Lowest level of a quantum-well structure with 200 meV barriers

In this cross-section the outer rectangles reach to infinity. The inner columns are 3, 4 and 6 nm wide, and the inner row is 5 nm high.

  1    2   [3]   4    5
  6   [7]  [8]  [9] [10]
 11  [12]  13  [14]  15

Brackets mark the well material, with V = 0 and effective mass m = 0.1. Elsewhere V = 200 meV and m = 0.1. Bound the lowest level E of −∇·c∇ + V in the plane, where c = (38.1/m) meV·nm², and its binding energy below the continuum of the quantum wells. Where is the coarse lower bound's slack?

Bounds, including those on the binding energy, are rounded outwards (lower ones down, upper ones up). Gaps and binding energies come from the printed bounds.

In meV and nm, c = 381.0 throughout. Motion along any one column or row costs at least that line's one-dimensional lowest level ε.

line | well widths | ε ≥
column 1, 6, 11 | no well | 200
column 2, 7, 12 | unbounded | 0
column 3, 8, 13 | unbounded | 0
column 4, 9, 14 | unbounded | 0
column 5, 10, 15 | 5 nm | 59.9
row 1, 2, 3, 4, 5 | 4 nm | 77.2
row 6, 7, 8, 9, 10 | unbounded | 0
row 11, 12, 13, 14, 15 | 3 nm and 6 nm | 47.4

The outermost lines put the continuum's edge between 47.487 and 47.488. With ε as the potential along the other axis, and c throughout, the adiabatic bound is E ≥ 12.9 by columns and 32.4 by rows. Hard walls around a 6 nm strip give E ≤ 381.0×π²/36 ≤ 104.5, too high to show binding.

Hersch's method gives each shared border its own number p, and adds p∫ψ² over that border to the energy on one side and −p∫ψ² on the other, which changes nothing in total. Each rectangle then separates into intervals with these Robin coefficients at their ends (c∂ψ/∂n + pψ = 0), and E is at least the lowest rectangle's level. The table gives each interval's two coefficients and its ground state, with rounded constants and coordinates measured within the rectangle, and adds up the exact levels, each rounded down.

rectangle | x ends: ground state | y ends: ground state | level ≥
1 | (open, −200): exp(0.525x) | (−140, open): exp(−0.367y) | 200 − 105.0 − 51.5 = 43.5
2 | (200, −205): cosh(0.539x + 2.2) | (−130, open): exp(−0.341y) | 200 − 110.6 − 44.4 = 45.0
3 | (205, 120): cos(0.400x − 0.93) | (−85, open): exp(−0.223y) | 60.8 − 19.0 = 41.8
4 | (−120, 20): cosh(0.324(6−x) + 0.16) | (−210, open): exp(−0.551y) | 200 − 40.1 − 115.8 = 44.1
5 | (−20, open): exp(−0.0525x) | (−245, open): exp(−0.643y) | 200 − 1.1 − 157.6 = 41.3
6 | (open, −270): exp(0.709x) | (70, 140): cos(0.292y − 0.56) | 200 − 191.4 + 32.5 = 41.1
7 | (270, −80): sin(0.108x + 0.15) | (110, 130): cos(0.314y − 0.74) | 4.4 + 37.5 = 41.9
8 | (80, −20): cos(0.153x − 0.94) | (110, 85): cos(0.289y − 0.79) | 8.8 + 31.7 = 40.5
9 | (20, 55): cos(0.168x − 0.30) | (35, 210): sin(0.282(5−y) + 0.47) | 10.8 + 30.3 = 41.1
10 | (−55, open): exp(−0.144x) | (125, 245): sin(0.360(5−y) + 0.51) | −8.0 + 49.3 = 41.3
11 | (open, −235): exp(0.617x) | (open, −70): exp(0.184y) | 200 − 145.0 − 12.9 = 42.1
12 | (235, 65): cos(0.440x − 0.95) | (open, −110): exp(0.289y) | 73.8 − 31.8 = 42.0
13 | (−65, −210): cosh(0.572x − 0.31) | (open, −110): exp(0.289y) | 200 − 124.9 − 31.8 = 43.3
14 | (210, 210): sin(0.340x + 0.55) | (open, −35): exp(0.0919y) | 43.9 − 3.3 = 40.6
15 | (−210, open): exp(−0.551x) | (open, −125): exp(0.328y) | 200 − 115.8 − 41.1 = 43.1

Hence E ≥ 40.5, set by rectangle 8. Subdividing tightens this. Each row below uses the optimal p on its grid for the lower bound, and Rayleigh–Ritz with piecewise biquadratic functions for the upper one. Those end in exponential tails.

parts per inner side | per open side | numbers p | lower | upper | gap/binding | time
1 | 1 | 22 | 41.18 | 47.60 | 150% | 9 ms
2 | 2 | 104 | 42.67 | 43.63 | 22% | 20 ms
4 | 4 | 448 | 43.05 | 43.23 | 4.2% | 50 ms
8 | 8 | 1856 | 43.170 | 43.216 | 1.1% | 0.3 s
16 | 17 | 8068 | 43.203 | 43.215 | 0.28% | 1.2 s

It binds by 4.272 to 4.285 meV (the table divides by the first), where the adiabatic bound allows 15.1 and the certificate 7.0.

With undivided rectangles, the best p makes all 15 levels equal, and their Lagrange multipliers act as probabilities. On the best trial state the 15 inequalities have a total slack of 43.215 − 41.18 ≈ 2.0. The shares, uncertified, are:

rectangle | multiplier | trial probability | slack
14 | 37.5% | 37.0% | 10.9%
9 | 26.3% | 29.3% | 15.0%
8 | 12.6% | 12.2% | 9.8%
10 | 9.7% | 7.7% | 8.5%
3 | 4.0% | 3.1% | 2.8%
13 | 2.4% | 2.9% | 17.5%
7 | 2.4% | 2.3% | 1.1%
15 | 2.1% | 2.3% | 21.9%
4 | 1.3% | 1.6% | 9.4%
12 | 0.6% | 0.6% | 1.3%
5 | 0.5% | 0.4% | 1.0%
2 | 0.4% | 0.4% | 0.8%
the other three together | 0.2% | 0.2% | <0.1%